Weighted clusters for the transverse-field Ising ferromagnet on the hyperkagome lattice, h = 2.5

Spins 1/2 with Pauli matrices X, Y, Z sit on the infinite hyperkagome lattice (corner-sharing triangles in three dimensions). Its 3D cell has six sites (A1 to A6), and A4(0,1,0) is A4 shifted by (0,1,0) cells. Each cell's twelve bonds are equivalent, with J = −1: A1–A2, A1–A3, A1–A4, A1–A5, A2–A4(0,1,0), A2–A5, A2–A6(1,1,0), A3–A4, A3–A5(0,0,1), A3–A6, A4–A6(1,0,0), A5–A6(0,0,−1).
H = Σ J ZᵢZⱼ − h Σ Xᵢ counts each bond once, with h = 2.5. Bound the ground-state energy per site, e.

Bounds are rounded outwards (lower ones down, upper ones up), and a tiny safety margin can shift even round values. Unless stated otherwise, gaps and percentages come from the printed numbers.

Let z be the mean of ⟨ZZ⟩ over the bonds and x that of ⟨X⟩ over the sites. Then e = −2z − 2.5 x. A site's X term anticommutes with its half of its bonds, of norm 2. Their squares add, so e ≥ −√(2.5² + 2²) ≥ −3.2016.

Any state bounds e from above. These repeat a unit along the given cell vectors, perhaps with commuting or disjoint gates on top, so that interval arithmetic can evaluate them on the infinite lattice.
optimized unit | repeated by | e ≤
six unentangled spins | (1,0,0) (0,1,0) (0,0,1) | −2.7812
six spins with 12 commuting gates exp(−iθSᶻSᶻ), one a bond, in local axes | (1,0,0) (0,1,0) (0,0,1) | −2.8094
one 13-site and one 11-site cluster | (1,2,1) (1,0,1) (1,0,−1) | −2.8016
one 13-site and one 11-site cluster joined by four 4-site and one 3-site gate | (1,2,1) (1,0,1) (1,0,−1) | −2.8138

For Anderson's cluster bound, spread one cell's total couplings, −12 for z and −15 for x, over the matching terms in a cluster, to make an operator W. Averaged over its symmetry copies, ⟨W⟩ = 6e in the ground state, so e ≥ λ/6 for its lowest eigenvalue λ. The weights can be tuned, and other terms added with weights that cancel over equivalent places, since neither changes that average. These are six of 46 clusters tried with tuned weights, each the best trade-off of bound and simplicity in its size range, except IV, picked as a weaker contrast:
I, A1 with its four neighbours: A1, A2, A3, A4, A5
II, a triangle with four of its six neighbours: A1, A2, A5, A3, A3(0,0,−1), A4, A6(0,0,−1)
III, a triangle with its six neighbours: A1, A2, A5, A3, A4, A3(0,0,−1), A4(0,1,0), A6(0,0,−1), A6(1,1,0)
IV, A1 with its four neighbours and four further sites: A1, A2, A3, A4, A5, A2(0,−1,0), A3(0,0,−1), A4(0,1,0), A5(0,0,1)
V, a triangle with its six neighbours and two further sites: A1, A2, A5, A3, A3(0,0,−1), A4, A6(0,0,−1), A4(0,1,0), A6(1,1,0), A3(0,1,0), A3(1,1,0)
VI, A1 with its four neighbours and eight further sites: A1, A2, A3, A4, A5, A6, A6(1,0,0), A6(0,0,−1), A6(1,1,0), A2(0,−1,0), A3(0,0,−1), A4(0,1,0), A5(0,0,1)

The table has certified lower bounds on e, with the number of free weights in brackets. The gap is from a row's best bound to the best trial state's energy, relative to that energy's magnitude, 2.8138.
cluster | sites | bonds | equal weights | tuned weights | added pair terms | added three-site terms | gap | seconds
I | 5 | 6 | −2.9609 | −2.9001 (2) | −2.9001 (4) | −2.9001 (6) | 3.1% | <0.1
II | 7 | 9 | −2.9366 | −2.8662 (7) | −2.8525 (21) | −2.8484 (69) | 1.2% | 0.6
III | 9 | 12 | −2.9260 | −2.8473 (3) | −2.8442 (7) | −2.8442 (23) | 1.1% | 0.4
IV | 9 | 10 | −2.9839 | −2.8569 (4) | −2.8488 (14) | −2.8482 (46) | 1.2% | 2
V | 11 | 14 | −2.9446 | −2.8407 (12) | −2.8349 (65) | not run | 0.75% | 34
VI | 13 | 18 | −2.9146 | −2.8333 (7) | −2.8283 (39) | not run | 0.52% | 22
On VI, tuned weights close 81% of the gap from −2.9146 and added pair terms 5.0%.

Number the sites of V from 1 to 11. Each row's terms share its weight evenly.
for | terms | equal weight | mean in a ground state of that W | tuned weight
z | 1–2, 2–3 | −12/7 | 0.641 | −3.7
z | 1–3 | −6/7 | 0.633 | −1.5
z | 1–4, 3–5 | −12/7 | 0.542 | −1.8
z | 1–6, 3–7 | −12/7 | 0.542 | −1.8
z | 2–8, 2–9 | −12/7 | 0.581 | −2.5
z | 4–6, 5–7 | −12/7 | 0.491 | 0
z | 8–9 | −6/7 | 0.538 | −0.2
z | 8–10, 9–11 | −12/7 | 0.373 | −0.5
x | 1, 3 | −30/11 | 0.604 | −6.9
x | 2 | −15/11 | 0.588 | −4.2
x | 4, 5 | −30/11 | 0.788 | −0.9
x | 6, 7 | −30/11 | 0.788 | −0.9
x | 8, 9 | −30/11 | 0.723 | −1.9
x | 10, 11 | −30/11 | 0.919 | −0.2
Equal weights let x be 0.588 on site 2 but 0.919 on the equivalent site 10. Tuning gives these two terms the weights −4.2 and −0.10, and both means become 0.735 in a mixture of the tuned W's lowest states. With these rounded weights, interval Cholesky factorization proves W ≥ −17.0448, so e ≥ −2.8408. The table's −2.8407 comes from a separate certificate, with the weights tuned to seven decimals.

That optimum still tells apart operators that the lattice makes equivalent. Added terms equalize the sets (a), (b) and (c) in turn, each the best of up to four tried, using twelve of the 53 further free weights.
set | added terms | mean just before its turn | weight
(a) | Z₁Z₁₁, Z₃Z₁₀ | 0.416 | −0.25
(a) | Z₄Z₉, Z₅Z₈ | 0.456 | 0.17
(a) | Z₆Z₇ | 0.478 | 0.08
(b) | Z₁Z₁₀, Z₃Z₁₁ | 0.434 | −0.25
(b) | Z₄Z₇, Z₅Z₆ | 0.477 | 0.08
(b) | Z₄Z₈, Z₅Z₉ | 0.465 | 0.08
(b) | Z₆Z₉, Z₇Z₈ | 0.468 | 0.09
(c) | Y₁Y₂, Y₂Y₃ | −0.123 | −0.08
(c) | Y₁Y₃ | −0.122 | −0.1
(c) | Y₁Y₄, Y₃Y₅ | −0.117 | −0.15
(c) | Y₁Y₆, Y₃Y₇ | −0.117 | −0.14
(c) | Y₂Y₈, Y₂Y₉ | −0.122 | −0.31
(c) | Y₄Y₆, Y₅Y₇ | −0.093 | 0.52
(c) | Y₈Y₉ | −0.098 | 0.28
(c) | Y₈Y₁₀, Y₉Y₁₁ | −0.105 | −0.02
The 14 earlier weights are now −3.96, −2.17, −2.42, −2.4, −2.6, 1.09, 0.58, −0.12, −9.06, −4.33, −0.4, −0.39, −0.55, −0.27. With this rounding, W ≥ −17.0146, so e ≥ −2.8358, a gain of 0.005. With unrounded weights, the three steps bring 28%, 31% and 41% of the gain. The table's −2.8349 comes from a separate certificate, with all 65 free weights tuned to seven decimals.

The best lower bound is the table's entry for VI with added pair terms, whose certificate isn't printed. So −2.8283 ≤ e ≤ −2.8138, which is 0.0326 to 0.0471 below the unentangled state's −2.7812. Quantum Monte Carlo on 1296 sites at temperature 1/10 gives an uncertified −2.8155 ± 0.0005.
uncertified mean | optimum of cluster VI | best trial state | difference × coefficient in e
z | 0.5096 | 0.5528 | −0.0864
x | 0.7236 | 0.6833 | 0.1008
The last column adds up to 0.0144, which differs from cluster VI's gap of 0.0145 owing to rounding.

Retuning cluster V, without added terms, at other values of h gives these bounds, beside its uncertified means:
h | e ≥ | z | x
1 | −2.1259 | 0.94 | 0.25
1.5 | −2.2862 | 0.85 | 0.39
2 | −2.5194 | 0.71 | 0.55
3 | −3.2432 | 0.33 | 0.86
3.5 | −3.6897 | 0.24 | 0.92
4.5 | −4.6338 | 0.15 | 0.96
Used as a trial state at another h, the original ground state has energy e + (−x)(h − 2.5), which can't be below that row's bound. Since e ≤ −2.8138, h = 3 gives x ≤ (−3.2432 + 2.8138)/(−0.5) ≤ 0.859 and h = 2 gives x ≥ (−2.5194 + 2.8138)/0.5 ≥ 0.588.